Casimir bounds for a Heisenberg magnet on an infinite decorated chain of four sites per cell

Site i has spin sᵢ and spin vector Sᵢ (ħ = 1). H is the sum of h over all shifts of the site numbers by multiples of 4. Enclose the ground-state energy per cell, e₀, for
  (a) h = S₁·S₂ + S₁·S₆ + 3S₂·S₃ + S₂·S₅ + S₃·S₄ + S₃·S₅, with all spins 1/2
  (b) h = 2S₁·S₂ + S₁·S₆ + 3S₂·S₃ + S₂·S₅ + 3S₃·S₄ + 3S₃·S₅, with spin 1/2 on sites 1, 3 and 4; 3/2 on site 2
  (c) h = S₁·S₂ + S₁·S₆ + S₂·S₃ + 2S₂·S₅ + 2S₃·S₄ + 2S₃·S₅, with all spins 3/2

(a) Giving each term its own lowest eigenvalue, e₀ ≥ −6. Larger blocks can do better, and the addition of angular momenta solves some of them. Translates of a term count as the same term.

If the spins of two groups of sites add up to p ≥ q, the scalar product of their spin vectors is at least −q(p + 1). Allowing stars (a site with some of its neighbours), write h as the sum of the left sides in
  S₂·S₃ ≥ −(1/2)·(3/2) = −3/4
  S₆·(S₁ + S₅ + S₇ + S₉) ≥ −(1/2)·3 = −3/2
  S₃·(S₂ + S₄ + S₅) ≥ −(1/2)·(5/2) = −5/4
The shared terms add up: 1 + 1 + 1 = 3 for S₂·S₃. So e₀ ≥ −7/2 = −3.5.

Over all pairs of a group with total spin S, Σ Sᵢ·Sⱼ = [S(S+1) − Σ sᵢ(sᵢ+1)]/2. Allowing fully connected groups, write h as the sum of the left sides in
  S₆·(S₁ + S₅ + S₇) ≥ −5/4
  S₃·(S₂ + S₄) ≥ −(1/2)·2 = −1
  S₂·S₃ + S₂·S₅ + S₃·S₅ ≥ (3/4 − 3·(3/4))/2 = −3/4
Here 1 + 1 + 1 = 3 for S₂·S₃. So e₀ ≥ −3. Allowing bipartite blocks (two groups with every bond between them) gains nothing.

For an upper bound, take the state, repeated every four sites, with
  S₁ + S₃ (spin 1) and S₂ + S₄ (spin 1) coupled to spin 0, with scalar product −2
In a group of sites at its largest spin p, Sᵢ acts as sᵢ/p times the group's spin, and an inner bond gives sᵢsⱼ. A bond between separate factors of the state gives ⟨Sᵢᶻ⟩⟨Sⱼᶻ⟩. This gives ⟨h⟩ = −1/2 + 3·(−1/2) − 1/2 = −5/2 = −2.5.

Hence −3 ≤ e₀ ≤ −2.5, a gap of 20% of the trial energy's depth below the spectrum's mean (at 0). A ring of 12 sites gives −2.736 (uncertified).

(b) Term by term, e₀ ≥ −53/4.

Allowing stars, write h as the sum of the left sides in
  S₁·S₂ ≥ −5/4
  S₅·(S₂ + S₃ + S₆ + S₁₀) ≥ −(1/2)·6 = −3
  S₃·(S₂ + S₄) ≥ −3/2
  2S₃·(S₂ + S₄ + S₅) ≥ −2·(1/2)·(7/2) = −7/2
Here 1 + 1 = 2 for S₁·S₂; 1 + 2 = 3 for S₃·S₅, S₂·S₃, S₃·S₄. So e₀ ≥ −37/4 = −9.25. Allowing fully connected groups gains nothing. Allowing bipartite blocks gains nothing.

For an upper bound, take the state, repeated every four sites, with
  S₂ + S₄ (spin 2) and S₁ + S₃ (spin 1) coupled to spin 1 up, with scalar product −3 and ⟨S₁ᶻ⟩ = ⟨S₃ᶻ⟩ = −1/4, ⟨S₂ᶻ⟩ = 9/8, ⟨S₄ᶻ⟩ = 3/8
The moments follow from a rule: if spins p and q are coupled to total spin S with Sᶻ = S, the first has the mean z component [S(S+1) + p(p+1) − q(q+1)]/(2S + 2). This gives ⟨h⟩ = 2·(−9/8) + (−1/4)·(9/8) + 3·(−9/8) + (9/8)·(−1/4) + 3·(−3/8) + 3·(−1/4)·(−1/4) = −57/8 = −7.125.

Hence −9.25 ≤ e₀ ≤ −7.125, a gap of 30% of the trial energy's depth below the spectrum's mean (at 0).

(c) Term by term, e₀ ≥ −135/4.

Allowing stars, write h as the sum of the left sides in
  S₅·S₂ ≥ −(3/2)·(5/2) = −15/4
  S₃·S₄ ≥ −15/4
  S₅·(S₂ + S₃ + S₆ + S₁₀) ≥ −(3/2)·7 = −21/2
  S₃·(S₂ + S₄ + S₅) ≥ −(3/2)·(11/2) = −33/4
Here 1 + 1 = 2 for S₂·S₅, S₃·S₄, S₃·S₅. So e₀ ≥ −105/4 = −26.25.

Allowing fully connected groups, write h as the sum of the left sides in
  2S₃·S₄ ≥ −2·(3/2)·(5/2) = −15/2
  S₅·(S₂ + S₃ + S₆ + S₁₀) ≥ −21/2
  S₂·S₃ + S₂·S₅ + S₃·S₅ ≥ (3/4 − 3·(15/4))/2 = −21/4
Here 1 + 1 = 2 for S₂·S₅, S₃·S₅. So e₀ ≥ −93/4 = −23.25. Allowing bipartite blocks gains nothing.

For an upper bound, take the state, repeated every four sites, with
  S₄ + S₅ (spin 3) and S₃ coupled to spin 3/2 up, with scalar product −6 and ⟨S₃ᶻ⟩ = −9/10, ⟨S₄ᶻ⟩ = ⟨S₅ᶻ⟩ = 6/5
  S₂ᶻ = −3/2
This gives ⟨h⟩ = (6/5)·(−3/2) + (6/5)·(−3/2) + (−3/2)·(−9/10) + 2·(−3/2)·(6/5) + 2·(−3) + 2·(−3) = −17.85.

Hence −23.25 ≤ e₀ ≤ −17.85, a gap of 30% of the trial energy's depth below the spectrum's mean (at 0).